Random isotopes in a harmonic pyrochlore lattice: the zero-point energy

Atoms of mass 1 on the infinite pyrochlore lattice (corner-sharing tetrahedra) have one displacement x each. A site has 6 neighbours. A bond costs ½K(x_i − x_j)², with K = 1. Independently, with probability 1/2, each atom has its mass multiplied by 9.
Bound the quantum ground-state energy per atom, e, with ħ = 1.

Bounds and ranges, including those in percent, are rounded outwards (lower ends down, upper ends up). Gaps and other percentages come from the printed bounds.

Let ξ = 1 or 1/9 be the factor on an atom's inverse mass, so that ξ_k = ⟨ξᵏ⟩ = 5/9, 41/81, 365/729, 3281/6561, 29525/59049. With D the force-constant matrix in mass-weighted coordinates, e = ½ tr √D per atom. This is 1.18798 to 1.18802 if every ξ = 1, and 0.39599 to 0.39601 if every ξ = 1/9. It is jointly concave in the ξ's and, as a trace norm, jointly convex in their square roots. By Jensen's inequality, the uniform crystal with ξ = 5/9 gives e ≤ 0.8855, and that with ξ = 4/9 = ⟨√ξ⟩² gives e ≥ 0.7919. The latter is also the energy of two pure domains, up to rounding.

At most μ₀ = 1 mode per atom can have ω > 0. The moments μ_k = tr Dᵏ per atom are sums over closed walks on the atoms. Staying has the weight 6/m, and stepping along a bond −K/m. Using one atom j times brings a factor ξ_j:
μ₁ = 6ξ₁ = 10/3
μ₂ = 36ξ₂ + 6ξ₁² = 542/27
μ₃ = 216ξ₃ + 108ξ₁ξ₂ − 12ξ₁³ = 33160/243
μ₄ = 1296ξ₄ + 864ξ₁ξ₃ + 438ξ₂² − 228ξ₁²ξ₂ + 12ξ₁⁴ = 2113018/2187
μ₅ = 7776ξ₅ + 6480ξ₁ξ₄ + 6660ξ₂ξ₃ − 1260ξ₁²ξ₃ − 1320ξ₁ξ₂² + 120ξ₁³ξ₂ = 15317800/2187

Now 2e sums ω over the modes, and μ_k sums ω²ᵏ. By Hölder's inequality, e ≤ ½√(μ₀μ₁) ≤ 0.9129 and e ≥ ½√(μ₁³/μ₂) ≥ 0.6791. Polynomials that are nonnegative for ω ≥ 0 and have no odd power beyond ω, summed over the modes, do better:
(ω − 1)²(ω − 2.5)²(ω² + 7ω + 14.75) = ω⁶ − 17ω⁴ + 138.1875ω² − 214.375ω + 92.1875 ≥ 0, so 428.75e ≤ 92.1875μ₀ + 138.1875μ₁ − 17μ₂ + μ₃, or e ≤ 0.8117.
ω(ω − 1.5)²(ω − 2.5)²(316ω³ + 2528ω² + 7201ω + 7680) = 316ω⁸ − 5597ω⁶ + 36387.25ω⁴ − 129135.9375ω² + 108000ω ≥ 0, so 216000e ≥ 129135.9375μ₁ − 36387.25μ₂ + 5597μ₃ − 316μ₄, or e ≥ 0.7336.

Such polynomials with n double roots need the moments up to μ_2n, and the best roots are Gauss nodes. The moments are exact, from an expansion in the fluctuations of ξ with the listed number of terms.
n | μ_2n/μ_(2n−1) | terms | e ≥ | e ≤ | gap/upper bound | seconds from n − 1 to n
2 | 7.08 | 184 | 0.744 | 0.810 | 8.1% | 0.003
3 | 7.37 | 1510 | 0.7800 | 0.7993 | 2.4% | 0.008
4 | 7.53 | 11770 | 0.7890 | 0.7976 | 1.1% | 0.03
5 | 7.63 | 89972 | 0.7913 | 0.7967 | 0.68% | 0.3
6 | 7.69 | 679582 | 0.79311 | 0.79609 | 0.37% | 2
In all, 0.79311 ≤ e ≤ 0.79609.

The random mixture lies 0.1% to 0.6% above two pure domains, so zero-point motion strictly favours demixing. At other probabilities, with n = 5 or the domains for the lower bound:
probability | μ₁ | μ₂ | e ≥ | e ≤ | excess over domains
0.1 | 82/15 | 25262/675 | 1.10878 (domains) | 1.11056 | at most 0.17%
0.25 | 14/3 | 830/27 | 0.9904 | 0.9935 | 0.03% to 0.36%
0.75 | 2 | 10 | 0.5939 (domains) | 0.5974 | at most 0.58%
0.9 | 1.2 | 4.24 | 0.47518 (domains) | 0.47707 | at most 0.40%